Slowest relaxation of a stirred mixture of 3 species

N particles react by
A + B ⇌ A + C, k = 1 forward, 3 back
2B ⇌ 2C, k = 1 forward, 9 back
B + C ⇌ 2C, k = 1 forward, 3 back
at rates k·nn′/N, or k·n(n − 1)/N for like reactants. Bound the master equation's least nonzero decay rate Δ, over all compositions, as N → ∞.

All bounds are rounded outwards (lower ones down, upper ones up).

Write dp/dt = −Hp/N. Detailed balance holds at A:B:C = 3:3:1, so H is similar to a sum of positive terms hᵢⱼ, one for each pair of particles. It conserves n(B) + n(C). Two particles: H = [[1,−3], [−1,3]] on AB,AC; H = [[2,0,−18], [0,1,−6], [−2,−1,24]] on BB,BC,CC; and H = 0 on any other pair. So a pair term has norm at most 25.758.

Upper bounds. The fractions obey a′ = 0, b′ = −ab + 3ac − 2b² − bc + 21c², c′ = ab − 3ac + 2b² + bc − 21c². Near an equilibrium, linear observables are eigenfunctions up to an error of order 1/√N, so each nonzero eigenvalue x of the linearized dynamics is at least Δ. Among the species present, its matrix is minus the Jacobian. For absent species it is instead minus the rate matrix of one such particle in that background, which counts as lost when a reaction leaves two of them. A search for equilibria with low x gave these examples. By composition A:B:C,
1:0:0 has [[0,0,0], [0,1,−3], [0,−1,3]], x²(x − 4) = 0, so Δ ≤ 4.
0:3:1 has [[0,0,0], [0,13,−39], [0,−13,39]]/4, x²(x − 13) = 0, so Δ ≤ 13.
18:3:1 has [[0,0,0], [0,31,−93], [0,−31,93]]/22, x²(11x − 62) = 0, so Δ ≤ 62/11.
3:3:1 has [[0,0,0], [0,16,−48], [0,−16,48]]/7, x²(7x − 64) = 0, so Δ ≤ 64/7.
3:6:2 has [[0,0,0], [0,29,−87], [0,−29,87]]/11, x²(11x − 116) = 0, so Δ ≤ 116/11.

Lower bounds. H² sums products of pair terms that coincide (≥ 0), share one particle (T) or are disjoint (R ≥ 0). If T + tR ≥ κH for n particles and some fixed t, averaging over the n-subsets of N particles gives T + tR(n − 3)/(N − 3) ≥ κH(N − 2)/(n − 2). For large N the left side is at most H², so Δ ≥ κ/(n − 2). For n = 3, κ is the least generalized eigenvalue away from the zero mode. On the classes of connected states on which H acts:
AAB,AAC: H = [[2,−6], [−2,6]], T = [[8,−24], [−8,24]], κ = 4
ABB,ABC,ACC: H = [[4,−3,−18], [−2,5,−12], [−2,−2,30]], T = [[10,3,−108], [2,32,−210], [−12,−35,318]], 7κ² − 95κ + 157 = 0, κ = (95 − √4629)/14
BBB,BBC,BCC,CCC: H = [[6,0,−18,0], [0,4,−6,−54], [−6,−2,26,−18], [0,−2,−2,72]], T = [[24,0,−108,324], [0,82,42,−2592], [−36,14,200,−1206], [12,−96,−134,3474]], 5κ³ − 282κ² + 1977κ − 2528 = 0, κ = 1.660
So Δ ≥ 1.66.
For n = 4, t = 1, κ is the least generalized eigenvalue away from the zero mode. On the classes of connected states on which H acts:
AAAB,AAAC: H = [[3,−9], [−3,9]], T + R = [[24,−72], [−24,72]], κ = 8
AABB,AABC,AACC: H = [[6,−6,−18], [−4,9,−18], [−2,−3,36]], T + R = [[40,−30,−180], [−20,120,−540], [−20,−90,720]], κ² − 28κ + 140 = 0, κ = 14 − 2√14
ABBB,ABBC,ABCC,ACCC: H = [[9,−3,−18,0], [−3,9,−12,−54], [−6,−4,33,−27], [0,−2,−3,81]], T + R = [[66,−6,−252,648], [−6,172,−150,−3132], [−84,−50,666,−2376], [24,−116,−264,4860]], 30κ³ − 2521κ² + 45566κ − 180520 = 0, κ = 5.558
BBBB,BBBC,BBCC,BCCC,CCCC: H = [[12,0,−18,0,0], [0,9,−6,−54,0], [−12,−3,30,−18,−108], [0,−6,−4,75,−36], [0,0,−2,−3,144]], T + R = [[120,0,−288,324,1944], [0,282,60,−3024,2592], [−192,30,736,−1008,−15336], [48,−336,−224,4254,−6552], [24,24,−284,−546,17352]], κ = 4.629
So Δ ≥ 2.31.

Lower bounds on Δ as n grows. Knabe's version uses only the n-particle gap ε and the pair term's norm, and the other columns are κ/(n − 2):
n | largest matrix | gap ε of H ≥ | Knabe (ε − 25.758)/(n − 2) | t = 0 | t = 1 | t = 100 | seconds
3 | 4 | 3.404 | none | 1.66 | 1.66 | 1.66 | 0.02
4 | 5 | 6.587 | none | 1.75 | 2.31 | 4 | 0.03
5 | 6 | 10.83 | none | 1.82 | 2.94 | 4 | 0.04
7 | 8 | 22.61 | none | 1.92 | 4 | 4 | 0.05
10 | 11 | 36 | 1.28 | 2.00 | 4 | 4 | 0.08
15 | 16 | 56 | 2.32 | 2.07 | 4 | 4 | 0.1
25 | 26 | 96 | 3.054 | 2.11 | 4 | 4 | 0.3

So Δ = 4 exactly. A worst state (uncertified) at n = 25, t = 100 has mean composition 96:1:3%, against 100:0:0% for the best equilibrium above.